An interlayer exciton

The carriers' planes are d = 0.5 apart, so v = 1/√(r² + 0.25). In excitonic units the relative motion in the continuum plane has H = −½∇² + V, with V = −v. Enclose E, the lowest level with angular momentum m = 3.

Bounds are rounded outwards (lower ones down, upper ones up), and coefficients so as to lower each tangent and raise the parabola. Gaps and percentages come from the printed numbers.

On radial functions, with measure r dr, H = −½(d²/dr² + (1/r)d/dr) + 4.5/r² + V. Near 0, v ≈ 2 − 4r², and far out v ≈ 1/r − 0.125/r³. Since V ≥ −1/r, the Coulomb level with no nodes, n = 7/2, gives E ≥ −1²/(2·3.5²) = −2/49. V is convex in 1/r, so it lies above its tangent at r = 12, −0.00015 − 0.9975/r. Hence E ≥ −0.00015 − 0.9975²/(2·3.5²) ≥ −0.04077. V is concave in r², so it lies below the parabola −0.0936 + 0.0001219r² that touches at r = 16. Its frequency is ω = √0.0002438, so E ≤ −0.0936 + 4ω ≤ −0.0311.

The positive function ψ = r³ (r + 0.53)^(0.00795) exp(−0.285r) has
  Hψ/ψ = V − 0.0406125 + 0.945/r + 0.05476575/(r + 0.53) + 0.00394339875/(r + 0.53)².
Interval arithmetic shows that this exceeds −0.0409 everywhere, so by Barta's theorem E does too.
Some values, each from the unrounded v:
r | r·v | V | tangent | parabola | Hψ/ψ
0.4 | 0.625 | −1.56 | −2.49 | −0.0936 | 0.824
1 | 0.894 | −0.894 | −0.998 | −0.0935 | 0.0474
4 | 0.992 | −0.248 | −0.250 | −0.0916 | −0.0402
7 | 0.997 | −0.142 | −0.143 | −0.0876 | −0.0408
10 | 0.999 | −0.0999 | −0.0999 | −0.0814 | −0.0408
20 | 1.00 | −0.0500 | −0.0500 | −0.0448 | −0.0407
40 | 1.00 | −0.0250 | −0.0251 | 0.101 | −0.0406
70 | 1.00 | −0.0143 | −0.0144 | 0.504 | −0.0406

Temple's E ≥ ⟨H⟩ − variance/(ρ − ⟨H⟩) needs a floor ρ under all but one level of m = 3. The tangent at r = 20, with n = 9/2, gives −0.00004 − 0.9991²/(2·4.5²) ≥ −0.02469. That is used as ρ. The trial φ = r³ (1 + 0.35r)exp(−0.35r) has Hφ = r³ (0.49 − 0.0214375r)exp(−0.35r) + Vφ, so ⟨H⟩ ≈ 0.0408333 − 0.0813798 = −0.0405465, the first term being kinetic, with variance 1.56e-5. Subtracting 1.56e-5/0.0159 gives E ≥ −0.04153.

Lehmann's and Ritz's bounds from r³ (1 + αr)exp(−αr), with a geometric sequence of α chosen afresh in each row. The moments (uncertified) are Ritz's, and the variance is that of the mixture with the highest Temple bound. Gaps are relative to the binding at the best upper bound.
functions | first α | ratio | ⟨r⟩ | ⟨v⟩ | variance | lower | upper | gap/binding | seconds, given the α
1 | 0.35 | – | 13.8 | 0.0814 | 1.6e-5 | −0.04153 | −0.04054 | 0.024 | 0.004
2 | 0.33 | 2 | 14.1 | 0.0808 | 1.2e-6 | −0.040760 | −0.040691 | 0.0017 | 0.007
3 | 0.33 | 1.5 | 13.9 | 0.0816 | 3.6e-7 | −0.040720 | −0.040698 | 5.4e-4 | 0.008
5 | 0.3 | 1.3 | 14.1 | 0.0812 | 1.1e-7 | −0.0407093 | −0.0407064 | 7.1e-5 | 0.01
8 | 0.3 | 1.3 | 14.1 | 0.0812 | 3.7e-9 | −0.040706630 | −0.040706610 | 4.9e-7 | 0.02

So −0.040706630 ≤ E ≤ −0.040706610. Half of the variance comes from r < 4.5 with one function, and from r < 27 with 8. Relative to the binding energy, the earlier lower bounds fall short of the best upper one by 0.27% (Coulomb), 0.16% (tangent) and 0.48% (Barta).

Some low levels:
m, level | tangent | parabola | lower | upper
0, 1 | −0.935 | −0.421 | −0.655479 | −0.655476
1, 1 | −0.2127 | −0.123 | −0.200438 | −0.200437
0, 2 | −0.2127 | −0.0553 | −0.145876 | −0.145875
2, 1 | −0.0796 | −0.0553 | −0.079011 | −0.079010
1, 2 | −0.0796 | −0.0311 | −0.075356 | −0.075355
0, 3 | −0.0796 | −0.01998 | −0.061692 | −0.061691
So 2p lies at least 0.0545 below 2s, with which 1/r makes it degenerate. The first two s levels' upper bounds give binding energies in the ratio 4.5, against 9 for 1/r.